A spin-3 Bose gas with collision energies 4, 5, 0, 8: bounds for all particle numbers

N bosons of spin f = 3 share one spatial mode, so each has 7 states. With n_F the number of pairs of total spin F = 0, 2, 4, 6,
H = 4 n₀ + 5 n₂ + 8 n₆.
Bound the ground-state energy E_N for every N, and the energy per pair e = lim 2E_N/N².

Bounds are rounded outwards (lower ones down, upper ones up).

The energy per pair is linear in the fractions x_F of pairs with each F, and any condensate bounds it from above. In one Zeeman state the x_F are squared Clebsch–Gordan coefficients, and the energies are about 8 for |3⟩, 4.364 for |2⟩, 5.065 for |1⟩ and 4.987 for |0⟩. The lowest has x = (0, 0, 5/11, 6/11). Among all superpositions of two Zeeman states, the following have the two lowest interior minima. The state √p |2⟩ + √(1 − p) |−2⟩ has (48/11) p² + (48/11) (1 − p)² + (272/77) p(1 − p), which is 236/77 ≤ 3.065 at p = 1/2. The state √p |3⟩ + √(1 − p) |0⟩ has 8 p² + (384/77) (1 − p)² + (32/11) p(1 − p), which is 4000/1067 ≤ 3.749 at p = 34/97. A search over all 7 amplitudes finds nothing below the best of these, so e ≤ 3.065, with x ≈ (0.143, 0, 0.545, 0.312).

For k = 1, …, 6, the rank-k multipole's square, N + 2 Σ R_k(F) n_F with the 6j symbol R_k(F) = 7{3 3 F; 3 3 k}, isn't negative. So G_k = Σ R_k(F) x_F ≥ −1/(N − 1), which tends to 0. Minimizing over the x_F under such conditions bounds e from below. Start from e ≥ 0 at x₄ = 1, and each time impose the violated one that gains most.
1. G₁ = (−12 x₀ − 9 x₂ − 2 x₄ + 9 x₆)/12 is −1/6 there. Imposing G₁ ≥ 0 gives e ≥ 1.454, at x₄ = 9/11 and x₆ = 2/11. In its place, G₂ (which was −0.50) would give 1.333.
2. G₂ = (60 x₀ + 19 x₂ − 30 x₄ + 25 x₆)/60 is −1/3 there. Imposing G₂ ≥ 0 gives e ≥ 3.064, at x₀ = 1/7, x₄ = 6/11 and x₆ = 24/77.
All 6 now hold. As Σ x_F = 1,
4 x₀ + 5 x₂ + 8 x₆ = 236/77 + (300/77) G₁ + (372/77) G₂ + (183/55) x₂,
so for every N, (236/77) N(N − 1) − (96/11) N ≤ 2E_N ≤ (236/77) N(N − 1).

The two sides meet: e = 236/77, against a mean of 19/4 over all pair states. So the condensate √(1/2) |2⟩ + √(1/2) |−2⟩ is a global minimum, and any other also has G₁ = G₂ = x₂ = 0. Unrounded, the best condensate has G₁ = 0, G₂ = 0, G₃ = 0, G₄ ≈ 0.42, G₅ = 0, G₆ ≈ 0.17.

At finite N, the bounds on E_N are:
N | ≥ (same certificate) | ≥ (linear program at this N) | ≤ (diagonalization) | ≤ (condensate)
8 | 50.9 | 50.9 | 65.2 | 85.9
9 | 71.0 | 71.0 | 89.1 | 110.4
12 | 149.9 | 149.9 | 171.5 | 202.3
16 | 297.9 | 297.9 | 326.6 | 367.8
24 | 741.1 | 741.1 | 784.0 | 846.0